Temple's bound for H₆⁵⁺ as a piece of the body-centred cubic lattice

Nuclei 1–6, each of charge 1, are fixed at (0,0,2), (1,1,1), (2,0,0), (2,0,2), (3,1,1) and (4,2,2), in units of 2.5/√3. An electron in ℝ³, at distances r₁, …, r₆ from them, has H = −½Δ − 1/r₁ − … − 1/r₆ in atomic units. We enclose its ground energy E from a trial function's mean ⟨H⟩ and variance σ².

Bounds are rounded outwards (lower ones down, upper ones up), and gaps come from the printed numbers. Each basis's ⟨H⟩ and Eckart's numerator are rounded up, and ρ and Eckart's denominator down.

The point group is C₁, and no two sites are equivalent. The distances, which the sums use unrounded, are
site | to 1 | to 2 | to 3 | to 4 | to 5 | to 6 | others' charge/distance, summed | ⟨H⟩ in its 1s orbital
1 | 0 | 2.5 | 4.08 | 2.89 | 4.79 | 6.45 | 1.36 | −1.84
2 | 2.5 | 0 | 2.5 | 2.5 | 2.89 | 4.79 | 1.76 | −2.22
3 | 4.08 | 2.5 | 0 | 2.89 | 2.5 | 5 | 1.59 | −2.07
4 | 2.89 | 2.5 | 2.89 | 0 | 2.5 | 4.08 | 1.74 | −2.21
5 | 4.79 | 2.89 | 2.5 | 2.5 | 0 | 2.5 | 1.76 | −2.22
6 | 6.45 | 4.79 | 5 | 4.08 | 2.5 | 0 | 1.21 | −1.70

If ρ is at most the next level, then ⟨(H−E)(H−ρ)⟩ ≥ 0, so E ≥ ⟨H⟩ − σ²/(ρ − ⟨H⟩) once ⟨H⟩ < ρ. Birman–Schwinger with N Sturmian shells on each of the 6 sites and a bounded tail certifies these floors under the first three levels:
N | lowest | second | third | time
2 | −3.62 | −3.58 | −3.56 | 20 ms
4 | −2.61 | −2.32 | −2.23 | 60 ms
6 | −2.53 | −2.17 | −2.06 | 0.3 s
8 | −2.509 | −2.141 | −2.026 | 2.0 s
So take ρ = −2.15.

As a first trial function u, add up
−e^(−0.12r₁²) + 2e^(−r₁²);
2e^(−0.12r₂²) + 10e^(−r₂²);
6e^(−r₃²);
2e^(−0.12r₄²) + 10e^(−r₄²);
2e^(−0.12r₅²) + 10e^(−r₅²);
−e^(−0.12r₆²) + e^(−r₆²).
With T = −½Δ and V = T − H, normalized u has ⟨T⟩ = 0.483, ⟨V⟩ = 2.838, ‖Tu‖² = 0.935, 2⟨Tu,Vu⟩ = 3.888 and ⟨V²⟩ = 9.090. So ⟨H⟩ is in [−2.356, −2.355] and σ² = ‖Hu‖² − ⟨H⟩² ≈ 0.935 − 3.888 + 9.090 − 5.548, from unrounded integrals, is at most 0.590, which gives E ≥ −2.356 − 0.590/0.205 ≥ −5.24.

Now give each site Gaussians with exponents 0.025×2.5ʲ, j = 0–31 for s, 1–10 for p, 1–6 for d and 2–4 for f; the interval integrals take 14 s. Temple uses the Ritz vector, and Lehmann's bound is Temple's maximized over the basis, which grows in j or in angular momentum, whichever gives the smaller σ². The split is the percentage of σ² within 0.12 of a site, from 0.12 to 1.2, and beyond 1.2 (uncertified).
basis | size | ⟨H⟩ | σ² ≤ | split | Temple | Lehmann | its gap/(−E)
s, j≤3 | 24 | −2.409 | 0.410 | 33/51/16 | −4.00 | −3.89 | 59%
s, j≤6 | 42 | −2.451 | 0.289 | 65/21/14 | −3.42 | −3.28 | 33%
s, j≤10 | 66 | −2.453 | 0.126 | 36/30/34 | −2.87 | −2.80 | 14%
sp, j≤10 | 246 | −2.498 | 0.0438 | 87/6/7 | −2.63 | −2.62 | 4.9%
sp, j≤15 | 276 | −2.4985 | 0.00959 | 42/25/33 | −2.527 | −2.524 | 1.0%
spd, j≤15 | 456 | −2.5001 | 0.00451 | 89/5/6 | −2.513 | −2.513 | 0.52%
spd, j≤20 | 486 | −2.50018 | 0.000899 | 46/25/29 | −2.5028 | −2.5024 | 0.089%
spdf, j≤20 | 612 | −2.50025 | 0.000444 | 91/4/5 | −2.5016 | −2.5015 | 0.050%
spdf, j≤25 | 642 | −2.500252 | 8.73×10⁻⁵ | 54/21/25 | −2.50051 | −2.50046 | 0.0083%
spdf, j≤31 | 678 | −2.5002523 | 4.88×10⁻⁵ | 17/38/45 | −2.500392 | −2.500345 | 0.0037%
In the last row Temple's bound is 4.88×10⁻⁵/0.350 ≈ 0.00014 under ⟨H⟩, and beats the Sturmian floor −2.509.

Raising the top exponent from 2.3×10⁶ to 2.2×10⁸ divides σ² by 5.1 and lifts Temple's bound by 0.0011, while the unrounded ⟨H⟩ moves by less than 10⁻⁹. A missing cusp costs variance in proportion to (charge × ψ)² at the site. The best ψ has |ψ| = 0.075 at {1}, |ψ| = 0.32 at {2}, |ψ| = 0.21 at {3}, |ψ| = 0.32 at {4}, |ψ| = 0.29 at {5} and |ψ| = 0.030 at {6}, which, counting every site, predicts shares of 2%, 30%, 13%, 30%, 25% and <1%; within 0.12 of the sites, the row spdf, j≤20 has 2%, 30%, 14%, 29%, 25% and <1% (rounded to total 100%).

Leaving out some of the 678 functions moves the two unrounded bounds as follows:
left out | ⟨H⟩ rises by | Lehmann falls by
j>10 | 5.9×10⁻⁶ | 0.10
exponents up to 0.0625 | 2.4×10⁻⁷ | 3.3×10⁻⁶
p | 0.0013 | 0.020
d | 0.00090 | 0.0078
f | 6.9×10⁻⁵ | 0.00089
those on {1} | 0.00088 | 0.0026
those on {2} | 0.012 | 0.021
those on {3} | 0.0055 | 0.027
those on {4} | 0.012 | 0.053
those on {5} | 0.010 | 0.012
those on {6} | 0.00013 | 0.00075

The second level's floor from N = 2, −3.58, is under E itself and can't serve as ρ. With ρ = −2.32 from N = 4, Temple's last gap would be 0.00027 in place of 0.00014. Lehmann's method with two levels under ρ = −2.03 gives E ≥ −2.500322. Its floor for the second level, with the second Ritz value, puts that level in [−2.12558, −2.12530], which is [0.37467, 0.37503] above E. By Eckart's inequality, at most (⟨H⟩ − E)/(ρ − E) ≤ 7.0×10⁻⁵/0.350 ≤ 0.00020 of the last Ritz vector's squared norm lies outside the true state. Altogether −2.500322 ≤ E ≤ −2.5002523.